A Delsarte–Yudin test of the 2-element subsets of 10 objects with all antipodes as a ground state of 1/r² on S⁸

N = 90 classical particles lie on the unit sphere in ℝ⁹, and r is the chord between two. The energy E sums 1/r² over all 4005 pairs, and E₀ is its minimum. The candidate is the vectors in ℝ¹⁰ with 2 entries 8 and 8 entries −2, normalized, in the hyperplane of zero sum, together with their negatives.

Bounds are rounded outwards (lower ones down, upper ones up). Unlike other decimals, differences from a bound (also as percentages) use its printed value, and shares of the slack are rounded so that they add up.

Each has squared length 160. Moving j of the positive entries, in C(2, j) C(8, j) ways, lowers the dot product by 100j, so the inner product of the unit vectors is 1 − (5/8)j. The negatives repeat each count with the opposite sign.

With t = x·y = 1 − r²/2, a pair has f(t) = 1/(2 − 2t). The zonal polynomials of S⁸ are P₁ = t, P₂ = (9t² − 1)/8, P₃ = (11t³ − 3t)/8, P₄ = (143t⁴ − 66t² + 3)/80, P₅ = (39t⁵ − 26t³ + 3t)/16, … Decimals are calculated from unrounded values, and then rounded.
t | partners n | f | P₂ | P₃ | P₄ | P₅
−1 | 1 | 1/4 | 1 | −1 | 1 | −1
−3/8 | 16 | 4/11 | 17/512 | 279/4096 | −2829/65536 | −1413/524288
−1/4 | 28 | 2/5 | −7/128 | 37/512 | −29/4096 | −391/16384
1/4 | 28 | 2/3 | −7/128 | −37/512 | −29/4096 | 391/16384
3/8 | 16 | 4/5 | 17/512 | −279/4096 | −2829/65536 | 1413/524288
So E/N = ½ Σ n f = 6433/264. The candidate's structure factors S_k = 1 + Σ n P_k are S₁ = 0, S₂ = 0, S₃ = 0, S₄ = 455/2048, S₅ = 0, so it's a 3-design. Any configuration's S_k are sums of squares, and for h = Σ c_k P_k,
2E/N = 90c₀ − h(1) + Σ n (f − h) + Σ_(k≥1) c_k S_k.
A bound needs h ≤ f and c₁, c₂, … ≥ 0.

In an ideal 4-design, the 89 partners would have Σt = −1, Σt² = 9, Σt³ = −1, Σt⁴ = 19/11. Radau quadrature puts them at −1 and the roots of 11t² − 1, that is at −1, −0.3015, 0.3015, with weights 1, 44, 44. Let h touch f nearby. The divided differences of f at −1, −2/7, −2/7, 2/7, 2/7 are
order 0: 1/4, 7/18, 7/18, 7/10, 7/10
order 1: 7/36, 49/162, 49/90, 49/50
order 2: 49/324, 343/810, 343/450
order 3: 343/1620, 2401/4050
order 4: 2401/8100
Newton's products expand as
t + 1 = 1 + P₁
(t + 1)(t + 2/7) = 25/63 + (9/7) P₁ + (8/9) P₂
(t + 1)(t + 2/7)² = 113/441 + (499/539) P₁ + (88/63) P₂ + (8/11) P₃
(t + 1)(t + 2/7)²(t − 2/7) = 1007/33957 + (927/3773) P₁ + (3392/5733) P₂ + (72/77) P₃ + (80/143) P₄
So h = 151693/267300 + (14651/22275) P₁ + (47824/78975) P₂ + (9604/22275) P₃ + (9604/57915) P₄. The slack f − h = (2401/8100)(t + 1)(t + 2/7)²(t − 2/7)²/(1 − t) is nonnegative on [−1, 1). Hence E₀/N ≥ (90c₀ − h(1))/2 = (90 × 151693/267300 − 437/180)/2, and
24.3236 ≤ E₀/N ≤ 24.3675.

These bounds differ by 0.0439, which is 2.8% of the 1.59 saved over random positions. Of the slack, 8.5% comes from t = −3/8, 2.1% from t = −1/4, 5.8% from t = 1/4, 41.5% from t = 3/8 and 42.1% from S₄. The candidate is not a ground state: numerical descent reaches a verified E/N ≤ 24.3497, which is below the candidate's E/N by 0.0177, or 40% of the gap. So 24.3236 ≤ E₀/N ≤ 24.3497.

Lower degrees give 22.0 (degree 1, contacts at −0.011), 23.2 (degree 2, contacts at −1, 0.091) and 24.22 (degree 3, contacts at −0.37, 0.27).